Three protons and six neutrons in the 0f7/2 shell with a Gaussian force: bounds on the lowest I = 1/2, T = 3/2 level

Three protons and six neutrons occupy one j = 7/2 orbit, a finite basis of 16 states, as in the simplest model of ⁴⁹V on a ⁴⁰Ca core. In MeV,
H = −2 n₀ − 1.83 n₁ − 1.58 n₂ − 1.34 n₃ − 1.17 n₄ − 1.09 n₅ − 1.13 n₆ − 1.62 n₇,
where n_J counts the pairs of angular momentum J = 0, …, 7 (isospin 1 for even J, 0 for odd). The pair energies come, scaled and rounded, from an attraction ∝ exp(−r²/μ²) that is the same in all partial waves, with μ = 1.5 in units of the oscillator length. Bound E, the lowest of the four levels with total spin I = 1/2 and isospin T = 3/2.

Bounds are rounded outwards (lower ones down, upper ones up). Gaps and percentages come from the printed numbers.

⟨H⟩ depends only on the mean n_J ≥ 0, so minimizing it under any conditions that every state obeys bounds E from below. There are 9·8/2 = 36 pairs, so E ≥ 36·(−2) = −72. Written as a sum over pairs, T² fixes Y = n₀ + n₂ + n₄ + n₆ at T(T + 1)/2 + 3·9·7/8 = 51/2. Likewise I² fixes X = 2 n₁ + 6 n₂ + 12 n₃ + 20 n₄ + 30 n₅ + 42 n₆ + 56 n₇ at I(I + 1) + 9·7·j(j + 1) = 3/4 + 3969/4 = 993. These sum rules give −59.63, at n₀ = 111/7, n₆ = 135/14 and n₇ = 21/2.

The square of the rank-k multipole operator (k = 2, …, 7) can't be negative. Recoupled into pairs, it is G_k = 9 + 2 Σ R_k(J) n_J ≥ 0, with R_k(J) = −8(−1)^J{7/2 7/2 J; 7/2 7/2 k} (a 6j symbol). The isovector one (k ≥ 1) is G′_k = 27 + 2 (Σ_(J even) − 3 Σ_(J odd)) R_k(J) n_J ≥ 0. The seven holes form pairs too. In a channel of w = 2J + 1 (singlet) or 3(2J + 1) (triplet) states, reordering the operators counts h_J = n_J + w(1 − 2·9/16) ≥ 0 of them, so n₀ ≥ 3/8, n₁ ≥ 3/8, n₂ ≥ 15/8, n₃ ≥ 7/8, n₄ ≥ 27/8, n₅ ≥ 11/8, n₆ ≥ 39/8 and n₇ ≥ 15/8. The SO(5) quasi-spin Casimir gives n₀ = [(9 − v)(13 − v)/4 + t(t + 1) − 15/4]/8 at seniority v and reduced isospin t. State counting allows (v, t) = (3, 1/2), (5, 3/2) and (5, 1/2), with n₀ = 3/2, 1 and 5/8, so 5/8 ≤ n₀ ≤ 3/2.

Of these 23 inequalities the minimum violates 13. Each step imposes the violated one that raises the bound most. Only the closest runners-up are named, and bounds come from the unrounded minima.
1. G₇ = 9 − (12870 n₀ − 10010 n₁ + 6006 n₂ − 2730 n₃ + 910 n₄ − 210 n₅ + 30 n₆ − 2 n₇)/6435 is −22.8 there. Imposing G₇ ≥ 0 gives E ≥ −54.61, at n₀ ≈ 8.76, n₁ ≈ 5.52, n₆ ≈ 16.74 and n₇ ≈ 4.98. In its place, n₀ ≤ 3/2 would give −54.67, G₃ (which was −28) would give −54.91 and G′₃ (which was −28) would give −55.54.
2. G₃ = 9 − (462 n₀ + 286 n₁ + 22 n₂ − 186 n₃ − 202 n₄ + 6 n₅ + 238 n₆ − 98 n₇)/231 is −30.5 there. Imposing G₃ ≥ 0 gives E ≥ −52.46, at n₁ ≈ 2.47, n₂ ≈ 13.37, n₄ ≈ 2.33, n₆ ≈ 9.81 and n₇ ≈ 8.03. In its place, G′₇ (which was −16) would give −52.90, n₀ ≤ 3/2 would give −53.15 and n₅ ≥ 11/8 would give −53.52.
3. Imposing n₅ ≥ 11/8 gives E ≥ −51.38, at n₁ ≈ 2.10, n₂ ≈ 12.75, n₄ ≈ 2.63, n₅ = 11/8, n₆ ≈ 10.12 and n₇ ≈ 7.02. In its place, G′₁ (which was −13) would give −51.48.
4. G′₁ = 27 − (126 n₀ − 354 n₁ + 102 n₂ − 234 n₃ + 46 n₄ − 18 n₅ − 42 n₆ + 294 n₇)/63 is −9.38 there. Imposing G′₁ ≥ 0 gives E ≥ −50.70, at n₁ ≈ 2.79, n₂ ≈ 10.76, n₄ ≈ 4.20, n₅ = 11/8, n₆ ≈ 10.54 and n₇ ≈ 6.34. In its place, n₃ ≥ 7/8 would give −50.94.
5. Imposing n₃ ≥ 7/8 gives E ≥ −50.57, at n₁ = 199/96, n₂ ≈ 11.45, n₃ = 7/8, n₄ ≈ 3.07, n₅ = 11/8, n₆ ≈ 10.98 and n₇ = 593/96. In its place, G₆ (which was −3.0) would give −50.67.
6. Imposing n₀ ≥ 5/8 gives E ≥ −50.56, at n₀ = 5/8, n₁ = 199/96, n₂ = 973/96, n₃ = 7/8, n₄ = 129/32, n₅ = 11/8, n₆ = 257/24 and n₇ = 593/96. In its place, G₄ (which was −2.4) would give −50.56.
Now all 23 hold, and G₇ is no longer tight. The linear program's multipliers give a certificate, in which no term after the first is negative in this sector. Using Σ n_J = 36,
H = −20221/400 + (141/800) G₃ + (1879/3300) h₅ + (129/1760) G′₁ + (61/420) h₃ + (1/55) (n₀ − 5/8) + (1747/3300) (Y − 51/2) + (41/3300) (X − 993) ≥ −20221/400.
Leaving out one group at a time, the linear program falls to −51.17 without the hole pairs, to −51.01 without the odd-rank G_k, to −50.88 without the G′_k and by just 0.0004 (before rounding) without seniority, and can spare the even-rank G_k.

Trial states in this sector bound E from above. The best I = 1/2, T = 3/2 vector in 133 determinants (0.1 s), with n_J ≈ 0.98, 1.21, 6.81, 1.88, 7.24, 2.80, 10.47, 4.62, gives E ≤ −48.27. (A state of greatest G₂ does as well, to two decimals.) The best vector's excess of 2.29 MeV over −50.56 comes from the certificate's terms (multiplier times value in the unrounded state), led by (1879/3300)·1.42 for h₅ (35%), (141/800)·3.85 for G₃ (30%), (129/1760)·8.68 for G′₁ (28%) and (61/420)·1.00 for h₃ (6%). The other 1% is rounding and smaller terms.

For O of the form a†a†a† (T1) or a†a†a (T2), the three-body terms of O†O + OO† ≥ 0 cancel, which leaves 37 matrix conditions on the n_J, of size ≤ 8. Step 6 violates 20, above all T2 at rank 1/2 and isospin 1/2. That one implies −106 n₀ − 95 n₁ − 3 n₂ + 126 n₃ + 120 n₄ − 13 n₅ − 77 n₆ + 42 n₇ ≥ 0, where step 6 has −283, and this cut alone gives −50.27. With all 37, a minimum (uncertified) has n_J ≈ 1.50, 1.48, 7.05, 1.79, 6.45, 1.87, 10.50, 5.36.
conditions | E ≥ | gap | time
sum rules | −59.63 | 835% | <1 ms
linear program | −50.56 | 168% | 4 ms
+ T1 | −49.65 | 101% | 30 ms
+ T2 | −49.38 | 82% | 70 ms
Gaps to the upper bound are shares of the 1.36 MeV of binding below −46.91, the mean energy of all T = 3/2 states. So −49.38 ≤ E ≤ −48.27 MeV, with the lower bound from the T2 row, whose own certificate isn't printed.

Adding ⟨H⟩ ≤ −48.27 and extremizing each n_J encloses its mean in the true lowest state.
J | linear program | + T1, T2
0 | 0.62 to 1.50 | 0.62 to 1.50
1 | 0.37 to 3.33 | 0.62 to 2.43
2 | 3.53 to 10.47 | 4.68 to 8.13
3 | 0.87 to 4.30 | 0.88 to 3.52
4 | 3.48 to 12.59 | 5.93 to 9.77
5 | 1.37 to 4.73 | 1.41 to 3.62
6 | 7.42 to 13.02 | 9.13 to 11.78
7 | 3.79 to 6.18 | 4.06 to 5.46